Bound states of a waveguide junction with three leads

· · · · · A →
· · · · · B ·
· ↑ · C D E F
· G H I · · J
· K · · · · ·
← L · · · · ·

A to L are unit squares. Each arrow continues its row or column to infinity. With hard walls, bound the eigenvalues λₙ of −∇² below the continuum.

Bounds are rounded outwards (lower ones down, upper ones up). Gaps and binding energies come from the printed numbers.

The leads are 1 wide, so the continuum's edge is π² = 9.869604. Hersch's method gives each shared border its own number p, and adds p∫ψ² over that border to the energy on one side and −p∫ψ² on the other, which changes nothing in total. Each piece then separates into intervals with these Robin coefficients at their ends (∞ at walls), and λ₁ is at least the lowest piece's level. The table gives each interval's two coefficients and its ground state, with rounded constants and coordinates measured within the piece, and adds up the exact levels, each rounded down.

piece | x ends: ground state | y ends: ground state | level ≥
A | (∞, 1.81): sin(2.25x) | (−0.4, ∞): sin(1.26(1−y)) | 5.05 + 1.59 = 6.64
B | (∞, ∞): sin(πx) | (−1.7, 0.4): cosh(1.76(1−y) + 0.23) | 9.86 − 3.12 = 6.74
C | (∞, 0.6): sin(1.88x) | (0.3, ∞): sin(1.74(1−y)) | 3.53 + 3.03 = 6.56
D | (−0.6, −1.6): cosh(1.79x − 0.35) | (∞, ∞): sin(πy) | −3.21 + 9.86 = 6.65
E | (1.6, 0.5): cos(1.27x − 0.90) | (∞, 1.7): sin(2.22y) | 1.62 + 4.94 = 6.56
F | (−0.5, ∞): sin(1.17(1−x)) | (1.9, ∞): sin(2.27(1−y)) | 1.35 + 5.14 = 6.49
G | (∞, 0.8): sin(1.96x) | (1.7, 1.81): cos(1.64y − 0.80) | 3.83 + 2.68 = 6.51
H | (−0.8, −1.6): cosh(1.83x − 0.47) | (∞, ∞): sin(πy) | −3.34 + 9.86 = 6.52
I | (1.6, ∞): sin(2.20(1−x)) | (∞, −0.3): sin(1.35y) | 4.83 + 1.82 = 6.65
J | (∞, ∞): sin(πx) | (∞, −1.9): sinh(1.80y) | 9.86 − 3.24 = 6.62
K | (∞, ∞): sin(πx) | (0.4, −1.7): cosh(1.76y + 0.23) | 9.86 − 3.12 = 6.74
L | (1.81, ∞): sin(2.25(1−x)) | (∞, −0.4): sin(1.26y) | 5.05 + 1.59 = 6.64

The leads at A, G and L, with p = −1.81, have π² − 1.81² ≥ 6.59. So λ₁ ≥ 6.49.

Cutting off a lead 1.5 widths down with a Robin wall of coefficient κ leaves a tail that costs at least its threshold minus κ². So λₙ is at least the smaller of that and the cut region's n-th level, which finite elements bound by Lehmann–Goerisch. The same functions, with tails that decay at the rate κ, give upper bounds. Binding is the edge minus the upper bound.

n | κ | lower | upper | binding/edge | gap/binding
1 | 1.504 | 7.60433 | 7.60467 | 22.9% | 0.015%
2 | 1.421 | 7.84889 | 7.84933 | 20.5% | 0.022%
3 | 1.07 | 8.72337 | 8.72357 | 11.6% | 0.017%
4 | 0.7237 | 9.34534 | 9.34557 | 5.31% | 0.044%
5 | 0.7119 | 9.36232 | 9.36256 | 5.14% | 0.047%

Neumann cuts at the arrows' tails leave level 6 at or above 10.79, so exactly five levels lie below the edge. The maps give the trial probabilities in percent (uncertified), with the sign of ψ, or ± where both signs matter.

n = 1, with under 1% in the leads:
 ·  ·  ·  ·  2  ·
 ·  ·  ·  · 14  ·
 ·  ·  2  9 51 17
 1  1  1  ·  ·  2
<1  ·  ·  ·  ·  ·
<1  ·  ·  ·  ·  ·

n = 2, with 9% in the leads:
  ·   ·   ·   ·  <1   ·
  ·   ·   ·   ·  −1   ·
  ·   ·  +2  <1  −2  −1
+51 +17  +5   ·   ·  <1
+10   ·   ·   ·   ·   ·
 +2   ·   ·   ·   ·   ·

n = 3, with 3% in the leads:
  ·   ·   ·   ·  −1   ·
  ·   ·   ·   ·  −1   ·
  ·   · +36  +8  −1  −2
 −6  +5 +32   ·   ·  <1
 −3   ·   ·   ·   ·   ·
 −2   ·   ·   ·   ·   ·

n = 4, with 36% in the leads:
  ·   ·   ·   · −18   ·
  ·   ·   ·   ·  −5   ·
  ·   ·  <1  +1  +1  +1
 −2  −1  <1   ·   ·  <1
 +8   ·   ·   ·   ·   ·
+27   ·   ·   ·   ·   ·

n = 5, with 35% in the leads:
  ·   ·   ·   · +26   ·
  ·   ·   ·   ·  +7   ·
  ·   ·  +1  <1  −2  −3
 −2  <1  +1   ·   ·  −1
 +5   ·   ·   ·   ·   ·
+17   ·   ·   ·   ·   ·